One electron in HeH₂³⁺, with neighbouring nuclei 0.8 bohr apart

Nuclei of charges 2, 1 and 1 are fixed with the last two 0.8 bohr from the first, at 120°. In atomic units and in the continuum, an electron has h = −∇²/2 − Σ Zₖ/rₖ. Bound its lowest level E.

Final and intermediate bounds are rounded outwards (lower ones down, upper ones up), with their coefficients and those of P rounded in the safe direction and distances between nuclei down. Gaps come from the printed bounds.

1. The united atom. With kinetic shares 1/2, 1/4, 1/4, h is an average of atoms of charge 4, so E ≥ −4²/2 = −8.

2. One function on each nucleus. With K = (κ² − ∇²)/2, each 1/rₖ is K/κ on e^(−κrₖ) and at most K/(2κ) on its K-orthogonal complement (Coulomb Sturmians). In K's inner product their normalized overlap is S = (1 + κd)e^(−κd) at distance d. So h's nth level is at least −κ²/2 if Σ Zₖ + λₙ ≤ 2κ, where λₙ is the nth largest eigenvalue of SₖₗZₗ.
At κ = 3.15, S is at most 0.2833 (d = 0.8) and 0.0683 (d = 0.8√3), and λ₁ is at most the largest row sum with the weights 1, 0.47, 0.47:
nucleus 1: 2 + 0.94·0.2833 ≤ 2.267
nuclei 2 and 3: 1 + (2·0.2833 + 0.47·0.0683)/0.47 ≤ 2.274
As 4 + 2.274 ≤ 2·3.15, E ≥ −3.15²/2 ≥ −4.962.

3. Sharing between pairs of nuclei. Take a charge 1 from each end of 1–2, 1–3, and share the kinetic energy in proportion to charge. That makes h an average of diatomics h′ with charges 2 and 2. Let R be a diatomic's length, and r₁ and r₂ the distances to its ends. Put ξ = (r₁ + r₂)/R, η = (r₂ − r₁)/R, x = η² and ψ = (ξ + c)^σ·e^(−pξ)P(x), with σ = 4R/(2p) − 1. Then h′ψ/ψ + 2p²/R² = (GP/P − f)/(2r₁r₂), where y = 1/(ξ + c),
f = σ[2pc + σ + 1 − 2(p(c² − 1) + cσ)y + (σ − 1)(c² − 1)y²] and GP = (1 − x)(p²P − 2P′ − 4xP″) + 4xP′.
By Barta's inequality, P > 0 and GP ≥ P·max f prove that h′ is at least −2p²/R². P comes from the power series, and a polynomial is nonnegative on [0, 1] if its coefficients' running sums are.
R = 0.8, p = 1.25: σ = 3.2/2.5 − 1 = 0.28, and c = 0.9 gives f ≤ 0.989 − 0.008y + 0.039y² ≤ 0.996 for 0 < y ≤ 1/1.9. P = 1 + 0.283x + 0.024x² has GP − 0.996P = 0.0005 + 0.0078195x + 0.0514085x² − 0.0375x³, with running sums 0.0005, 0.0083195, 0.059728, 0.022228. So h′ ≥ −2·1.25²/0.8² ≥ −4.883.
Hence E ≥ −4.883.

4. A trial state. Put (2 + s)e^(−s) at nucleus 1, with s = 3r. Its kinetic energy is (7/26)·3², and its potential is 3·v(s), with v = 1/s − (1/s + 33/26 + 7s/13 + s²/13)e^(−2s).
Charge 2 at the centre: v = 19/26.
Charge 2 at distance 0.8: s = 2.4 and v ≥ 0.38851.
So E ≤ (7/26)·3² − 3·(2·(19/26) + 2·0.38851) ≤ −4.292.

Result: −4.883 ≤ E ≤ −4.292. Relative to the trial state's total binding, 4.292, the gaps are 86.4% (united atom), 15.6% (Sturmians) and 13.8% (pairs of nuclei). A Gaussian basis gives −4.399 (uncertified), 0.484 above the lower bound and 0.107 below the upper. The nuclei repel by 4/0.8 + 1/(0.8√3) ≥ 5.721, so the total is at least 0.838, above the −2 of separated nuclei.

Second case. Nuclei of charges 2, 1 and 1 are fixed with the last two 1.2 bohr from the first, at 120°.

1. The united atom. As in the last case.

2. One function on each nucleus.
At κ = 3.04, S is at most 0.1211 (d = 1.2) and 0.0132 (d = 1.2√3), and λ₁ is at most the largest row sum with the weights 1, 0.23, 0.23:
nucleus 1: 2 + 0.46·0.1211 ≤ 2.056
nuclei 2 and 3: 1 + (2·0.1211 + 0.23·0.0132)/0.23 ≤ 2.067
As 4 + 2.067 ≤ 2·3.04, E ≥ −3.04²/2 ≥ −4.621.

3. Sharing between pairs of nuclei. Take a charge 1 from each end of 1–2, 1–3, and share the kinetic energy in proportion to charge. That makes h an average of diatomics h′ with charges 2 and 2.
R = 1.2, p = 1.72: σ = 4.8/3.44 − 1 ≈ 0.39535, and c = 0.9 gives f ≤ 1.776 − 0.022y + 0.046y² ≤ 1.778 for 0 < y ≤ 1/1.9. P = 1 + 0.59x + 0.1x² has GP − 1.778P = 0.0004 + 0.078036x + 0.372584x² − 0.29584x³, with running sums 0.0004, 0.078436, 0.45102, 0.15518. So h′ ≥ −2·1.72²/1.2² ≥ −4.109.
Hence E ≥ −4.109.

4. A ball around each nucleus. For any vector field F, −∇² ≥ div F − F². Take F outward, of size Z(1 − x²) with x = r/a, in disjoint balls of radius a, and zero outside. In a ball that leaves the potential −W, with W ≤ Z²(1 − x²)²/2 + 2Zx/a + Σ Zₖ/(dₖ − ax), summed over the other nuclei at distances dₖ. That sum is convex, so it lies below its chord. The resulting quartic is convex for x ≥ 0.6, and below that x² − x⁴/2 ≥ 0.82x². Outside the balls the attraction is harmonic, so it peaks on a surface, where it's below W. Hence E ≥ −max W.
Nucleus 1, a = 0.72: the chord runs from 2/1.2 ≤ 1.667 to 2/0.48 ≤ 4.167, so
W ≤ 3.667 + 8.056x − 4x² + 2x⁴ ≤ max(3.667 + 0.6·8.056 − 0.36·3.28, 9.723) = 9.723.
Nuclei 2 and 3, a = 0.48: the chord runs from 2/1.2 + 1/2.078 ≤ 2.148 to 2/0.72 + 1/1.598 ≤ 3.404, so
W ≤ 2.648 + 5.423x − x² + x⁴/2 ≤ max(2.648 + 0.6·5.423 − 0.36·0.82, 7.571) = 7.571.
So E ≥ −9.723.

5. A trial state. Put e^(−s) at nucleus 1, with s = 2.1r. Its kinetic energy is (1/2)·2.1², and its potential is 2.1·v(s), with v = 1/s − (1/s + 1)e^(−2s).
Charge 2 at the centre: v = 1.
Charge 2 at distance 1.2: s = 2.52 and v ≥ 0.38778.
So E ≤ (1/2)·2.1² − 2.1·(2 + 2·0.38778) ≤ −3.623.

Result: −4.109 ≤ E ≤ −3.623. Relative to the trial state's total binding, 3.623, the gaps are 121% (united atom), 27.5% (Sturmians), 13.4% (pairs of nuclei) and 168% (balls). A Gaussian basis gives −3.687 (uncertified). The nuclei repel by 4/1.2 + 1/(1.2√3) ≥ 3.814, so the total is at least −0.295, above the −2 of separated nuclei.

Third case. Nuclei of charges 2, 1 and 1 are fixed with the last two 1.65 bohr from the first, at 120°.

1. The united atom. As in the last case.

2. One function on each nucleus.
At κ = 3.01, S is at most 0.0416 (d = 1.65) and 0.0018 (d = 1.65√3), and λ₁ is at most the largest row sum with the weights 1, 0.083, 0.083:
nucleus 1: 2 + 0.166·0.0416 ≤ 2.007
nuclei 2 and 3: 1 + (2·0.0416 + 0.083·0.0018)/0.083 ≤ 2.005
As 4 + 2.007 ≤ 2·3.01, E ≥ −3.01²/2 ≥ −4.531.

3. A ball around each nucleus.
Nucleus 1, a = 0.99: the chord runs from 2/1.65 ≤ 1.213 to 2/0.66 ≤ 3.031, so
W ≤ 3.213 + 5.859x − 4x² + 2x⁴ ≤ max(3.213 + 0.6·5.859 − 0.36·3.28, 7.072) = 7.072.
Nuclei 2 and 3, a = 0.66: the chord runs from 2/1.65 + 1/2.857 ≤ 1.563 to 2/0.99 + 1/2.197 ≤ 2.476, so
W ≤ 2.063 + 3.944x − x² + x⁴/2 ≤ max(2.063 + 0.6·3.944 − 0.36·0.82, 5.507) = 5.507.
So E ≥ −7.072.

4. A trial state. Put e^(−s) at nucleus 1, with s = 2r. Its kinetic energy is (1/2)·2², and its potential is 2·v(s), with v = 1/s − (1/s + 1)e^(−2s).
Charge 2 at the centre: v = 1.
Charge 2 at distance 1.65: s = 3.3 and v ≥ 0.30125.
So E ≤ (1/2)·2² − 2·(2 + 2·0.30125) = −3.205.

Result: −4.531 ≤ E ≤ −3.205. Relative to the trial state's total binding, 3.205, the gaps are 150% (united atom), 41.4% (Sturmians) and 121% (balls). The nuclei repel by 4/1.65 + 1/(1.65√3) ≥ 2.774, so the total is at least −1.757, above the −2 of separated nuclei.